He₂³⁺ at a bond length of 2.5, lowest πg state: a lower bound from the local energy, built term by term

An electron moves around two fixed nuclei on the z axis: A, of charge 2, at z = −1.25, and B, of charge 2, at z = 1.25. Its distances are a from A and b from B. E is the lowest level with angular momentum 1 about the z axis that is odd in z. In atomic units, without the constant Coulomb energy between A and B,
  H = −∇²/2 + V, with V = −2/a − 2/b.
A large variational calculation gives E ≈ −0.920456 (computed), and the continuum for this symmetry starts at 0. The task is to prove a lower bound without a basis set.

Use the prolate spheroidal coordinates λ = 2(a + b)/5 and μ = 2(a − b)/5, and let p = λ² − μ², so that λ ≥ 1, −1 ≤ μ ≤ 1 and V = −16λ/(5p). The lowest state is unique and has no nodes beyond those that its symmetry forces, so it is χ times a function of λ and μ that is even in μ, where χ = (x + iy)z. As ∇²χ = 0, ∇²(χf) = χΔf, where Δf = ∇²f + 2∇χ·∇f/χ. Then
  |∇λ|² = 16(λ² − 1)/(25p), |∇μ|² = 16(1 − μ²)/(25p), ∇λ·∇μ = 0, Δλ = 96λ/(25p) − 32/(25λp), Δμ = 32/(25μp) − 96μ/(25p).

The local energy of φ = χ exp(−S) is
  W = Hφ/φ = V + ΔS/2 − |∇S|²/2.
For any state ψ of this form, integration by parts gives ⟨ψ|H − W|ψ⟩ = ∫|∇ψ − ψ∇φ/φ|²/2 ≥ 0, so E ≥ inf W (Barta's inequality). Here S must be finite inside the region. It may have cusps, but no kink across a surface, which would add a delta function to W. W is concave in the coefficients of S, so optimizing them is a convex problem with one constraint for each configuration, and only a few constraints are active. Adding a multiple of f to S changes W at the rate Δf/2 − ∇S·∇f. It can raise the best bound by at most its coefficient times the sum of these rates, weighted by the active constraints' Lagrange multipliers. Limits are for ε → 0⁺. Where W diverges, the constraint is that its leading coefficient is not negative, and the rates are those of that coefficient. The rates use the printed coefficients. Multipliers and optimized values are only computed. The multipliers add up to 1, apart from those where W diverges, and negligible ones are left out. “Proved” means that W ≥ the bound, with its denominators cleared, was verified rigorously for all configurations by Bernstein subdivision. Proved bounds are rounded down, and the gaps and their percentages come from the bounds and E as printed.

Start with S = αλ, for which
  W = −16α/(25λp) − 8α²(λ² − 1)/(25p) + 16(3α − 5)λ/(25p).
With α = 2.5, E ≥ −2 is proved, which leaves a gap of 1.1 to the computed E.
At the optimum, the active constraints are:
  (1) λ = 1/ε + 1, μ = 0 (far away, in the midplane): W → −8α²/25, multiplier 1
  (2) λ = 1 + ε, μ = 1 (at B): εW → 0.64α − 1.6, multiplier 2.5

Each new term comes from a scan of simple ones, with constants sized from the variational wave function. Every candidate in turn is added, with all the coefficients roughly optimized, and one is picked by how much of the gap it closes, with a penalty for a long Δf. The other candidates shown are sampled afterwards, favouring those that gain, but leaving out any that beat it or nearly tie. Pairs of the candidates shown are tried too, though some may be skipped. A pair is kept only if it looks clearly better than those tried that include the term picked and have no tiny coefficient. The search also tries dropping a term that it added earlier, or changing any constant in it. These tries are reported only when they are adopted.

Round 1. About 30 candidates are tried for a term βf, including these:
  f = μ⁶, Δf = 96(7μ⁴ − 11μ⁶)/(25p).
  f = μ², Δf = 32(3 − 7μ²)/(25p).
  f = ln(5 + λ + μ) + ln(5 + λ − μ), Δf = (−32/(λ(5 + λ + μ)) + 32/(μ(5 + λ + μ)) + 96(λ − μ)/(5 + λ + μ) + 16(μ² − λ²)/(5 + λ + μ)² − 32/(λ(5 + λ − μ)) − 32/(μ(5 + λ − μ)) + 96(λ + μ)/(5 + λ − μ) + 16(μ² − λ²)/(5 + λ − μ)²)/(25p).
  f = ln(2 + λ²), Δf = (32(7λ² − 3)/(2 + λ²) + 64(λ² − λ⁴)/(2 + λ²)²)/(25p).
  f = ln(λ), Δf = 16(5 − 1/λ²)/(25p).
With all the coefficients optimized again:
  f | rates at (1), (2) | weighted sum | best β | bound
  μ⁶ | 0, −3.8 | −9.5 | −0.15 | −1.42
  μ² | 0, −1.3 | −3.3 | −0.28 | −1.24
  ln(5 + λ + μ) + ln(5 + λ − μ) | 0, 0.26 | 0.65 | 11 | −1.02
  ln(2 + λ²) | 0, 0.43 | 1.1 | 2.4 | −1.36
  ln(λ) | 0, 0.64 | 1.6 | 0.71 | −1.15
Keep ln(5 + λ + μ) + ln(5 + λ − μ), so that S = αλ + β(ln(5 + λ + μ) + ln(5 + λ − μ)).
With β = 10 and α = −1.1, E ≥ −1.022 is proved, which leaves a gap of 0.10.
At the optimum, the active constraint is:
  (1) λ = 2.07, μ = 1 (on the axis, 1.3 from B): multiplier 1
Constraint (1) lies on μ = 1, where
  W = −16β/(25λ(4 + λ)(λ² − 1)) + 32β/(25(4 + λ)(λ² − 1)) + 48βλ/(25(4 + λ)(λ² − 1)) − 8β/(25(4 + λ)²) − 16β/(25λ(6 + λ)(λ² − 1)) − 32β/(25(6 + λ)(λ² − 1)) + 48βλ/(25(6 + λ)(λ² − 1)) − 8β/(25(6 + λ)²) − 16α/(25λ(λ² − 1)) + 16(3α − 5)λ/(25(λ² − 1)) − 8(α + β/(4 + λ) + β/(6 + λ))²/25.

Round 2. About 30 candidates are tried for a term γf, including these:
  f = ln(2 + λ²).
  f = μ².
  f = 1/λ, Δf = −64/(25λp).
  f = 1/λ², Δf = −32(1/λ⁴ + 3/λ²)/(25p).
  f = μ²/(1 + μ²), Δf = (32(3 − 7μ²)/(1 + μ²) + 32(11μ⁴ − 7μ²)/(1 + μ²)² + 128(μ⁴ − μ⁶)/(1 + μ²)³)/(25p).
  f = ln(5 + λ²), Δf = (32(7λ² − 3)/(5 + λ²) + 64(λ² − λ⁴)/(5 + λ²)²)/(25p).
  f = λ/(5 + λ), Δf = (−32/(λ(5 + λ)) + 96λ/(5 + λ) + 64(1 − 2λ²)/(5 + λ)² + 32(λ³ − λ)/(5 + λ)³)/(25p).
The rates are left out, because not all their weighted sums are reliable.
With all the coefficients optimized again:
  f | best γ | bound
  ln(2 + λ²) | −2.2 | −0.946
  μ² | −0.12 | −0.967
  1/λ | 0.17 | −1.011
  1/λ² | 0.060 | −1.014
  μ²/(1 + μ²) | −0.10 | −1.009
  ln(5 + λ²) | 0.70 | −1.016
  λ/(5 + λ) | −5.1 | −0.991
Some of their pairs, including the one that looked best, as γf + δg:
  f | g | best γ, δ | bound
  1/λ | ln(5 + λ²) | 0.99, −5.1 | −0.982
  ln(2 + λ²) | μ² | −1.5, −0.046 | −0.940
  1/λ² | ln(5 + λ²) | 0.47, −5.6 | −1.007
  μ² | 1/λ | −0.20, −0.37 | −0.922
Keep μ² and 1/λ, so that S = αλ + β(ln(5 + λ + μ) + ln(5 + λ − μ)) + γμ² + δ/λ.
With δ = −0.36, γ = −0.197, β = 0.46 and α = 1.6087, E ≥ −0.92235 is proved, which leaves a gap of 0.0019.
At the optimum, the active constraints are:
  (1) λ = 2.75, μ = 0.78 (2.5 from B): multiplier 0.61
  (2) λ = 1.47, μ = 0.63 (1.1 from B): multiplier 0.39

Round 3. About 18 candidates are tried for a term ηf, including these:
  f = μ⁴/λ², Δf = 32(10μ²/λ² − μ⁴/λ⁴ − 21μ⁴/λ²)/(25p).
  f = μ²/λ, Δf = 96(1/λ − 3μ²/λ)/(25p).
  f = μ⁴, Δf = 64(5μ² − 9μ⁴)/(25p).
  f = ln(2 + μ) + ln(2 − μ), Δf = −32(12 − 29μ² + 5μ⁴)/(25(λ² − μ²)(μ² − 4)²).
  f = 1/λ².
  f = μ²/(1 + μ²).
  f = ln(1 + λ + μ) + ln(1 + λ − μ), Δf = (−32/(λ(1 + λ + μ)) + 32/(μ(1 + λ + μ)) + 96(λ − μ)/(1 + λ + μ) + 16(μ² − λ²)/(1 + λ + μ)² − 32/(λ(1 + λ − μ)) − 32/(μ(1 + λ − μ)) + 96(λ + μ)/(1 + λ − μ) + 16(μ² − λ²)/(1 + λ − μ)²)/(25p).
With all the coefficients optimized again:
  f | rates at (1), (2) | weighted sum | best η | bound
  μ⁴/λ² | 0.020, 0.21 | 0.094 | 0.0077 | −0.92166
  μ²/λ | 0.010, 0.056 | 0.028 | 0.011 | −0.92217
  μ⁴ | −0.031, 0.47 | 0.16 | 0.0029 | −0.92199
  ln(2 + μ) + ln(2 − μ) | 0.025, −0.056 | −0.0066 | −0.061 | −0.92203
  1/λ² | 0.065, −0.073 | 0.011 | 0.069 | −0.92152
  μ²/(1 + μ²) | −0.059, −0.049 | −0.055 | −0.0076 | −0.92196
  ln(1 + λ + μ) + ln(1 + λ − μ) | −0.235, 0.356 | −0.0045 | −0.046 | −0.92219
Keep 1/λ², so that S = αλ + β(ln(5 + λ + μ) + ln(5 + λ − μ)) + γμ² + δ/λ + η/λ².
With η = 0.07, δ = −0.511, γ = −0.203, β = 0.17 and α = 1.6713, E ≥ −0.92155 is proved, which leaves a gap of 0.0011.
At the optimum, the active constraints are:
  (1) λ = 2.89, μ = 0.72 (2.7 from B): multiplier 0.51
  (2) λ = 1.61, μ = 0.67 (1.2 from B): multiplier 0.48
  (3) λ = 1, μ = 0.63 (between A and B, 0.46 from B): multiplier 0.01

Round 4. About 17 candidates are tried for a term ζf, including these:
  f = μ⁴.
  f = ln(1 + μ²), Δf = (32(3 − 7μ²)/(1 + μ²) + 64(μ⁴ − μ²)/(1 + μ²)²)/(25p).
  f = μ⁴/λ².
  f = μ⁶.
Two more from the sample are left out, because their weighted sums of rates are unreliable.
With all the coefficients optimized again:
  f | rates at (1), (2), (3) | weighted sum | best ζ | bound
  μ⁴ | 0.046, 0.31, 1.4 | 0.19 | 0.0045 | −0.92084
  ln(1 + μ²) | −0.040, −0.058, 0.059 | −0.048 | −0.015 | −0.92094
  μ⁴/λ² | 0.021, 0.13, 0.70 | 0.080 | 0.0032 | −0.92130
  μ⁶ | 0.099, 0.41, 1.4 | 0.26 | 0.0017 | −0.92111
Keep μ⁴, so that S = αλ + β(ln(5 + λ + μ) + ln(5 + λ − μ)) + γμ² + δ/λ + η/λ² + ζμ⁴.
With ζ = 0.0045, η = 0.077, δ = −0.5304, γ = −0.208, β = 0.12 and α = 1.68128, E ≥ −0.92086 is proved, which leaves a gap of 0.00040.
At the optimum, the active constraints are:
  (1) λ = 1.68, μ = 0.62 (1.3 from B): multiplier 0.593
  (2) λ = 3.24, μ = 1 (on the axis, 2.8 from B): multiplier 0.38
  (3) λ = 1, μ = 0.3 (between A and B, 0.88 from B): multiplier 0.02
  (4) λ = 2, μ = 1 (on the axis, 1.3 from B): multiplier 0.007

Round 5. About 14 candidates are tried for a term κf, including these:
  f = ln(0.5 + μ²), Δf = (32(3 − 7μ²)/(0.5 + μ²) + 64(μ⁴ − μ²)/(0.5 + μ²)²)/(25p).
  f = μ²/(5 + λ), Δf = (32(3 − 7μ²)/(5 + λ) + 32μ²/(λ(5 + λ)²) − 96λμ²/(5 + λ)² + 32μ²(λ² − 1)/(5 + λ)³)/(25p).
  f = μ⁴/λ².
  f = λ², Δf = 32(7λ² − 3)/(25p). It makes ε²W → −32κ²/25 at λ = 1/ε + 1, μ = 0, so κ = 0.
  f = μ⁶.
  f = ln(1 + λ + μ) + ln(1 + λ − μ).
With all the coefficients optimized again:
  f | rates at (1), (2), (3), (4) | weighted sum | best κ | bound
  ln(0.5 + μ²) | −0.0088, −0.18, 2.6, −0.57 | −0.026 | −0.0012 | −0.92082
  μ²/(5 + λ) | 0.018, −0.024, 0.28, −0.12 | 0.0063 | 0.051 | −0.92060
  μ⁴/λ² | 0.13, −0.0051, 0.52, −0.31 | 0.083 | 0.0010 | −0.92076
  μ⁶ | 0.35, −0.81, 0.10, −2.6 | −0.12 | −0.00054 | −0.92079
  ln(1 + λ + μ) + ln(1 + λ − μ) | 0.11, −0.27, 0.99, 0.0084 | −0.018 | −0.0083 | −0.92073
Keep μ²/(5 + λ), so that S = αλ + β(ln(5 + λ + μ) + ln(5 + λ − μ)) + γμ² + δ/λ + η/λ² + ζμ⁴ + κμ²/(5 + λ).
With κ = 0.05, ζ = 0.00465, η = 0.068, δ = −0.5052, γ = −0.21417, β = 0.175 and α = 1.6697, E ≥ −0.920606 is proved, which leaves a gap of 0.00015.

In all, S = 1.6697λ + 0.175(ln(5 + λ + μ) + ln(5 + λ − μ)) − 0.21417μ² − 0.5052/λ + 0.068/λ² + 0.00465μ⁴ + 0.05μ²/(5 + λ)
gives E ≥ −0.920606. The gap is 0.014% of the first one, and 0.016% of the binding energy. Optimized, all the terms give −0.920598, and leaving out one that was added earlier would give:
  without ln(5 + λ + μ) + ln(5 + λ − μ): −0.9226
  without μ²: −0.9283
  without 1/λ: −0.9229
  without 1/λ²: −0.92125
  without μ⁴: −0.92150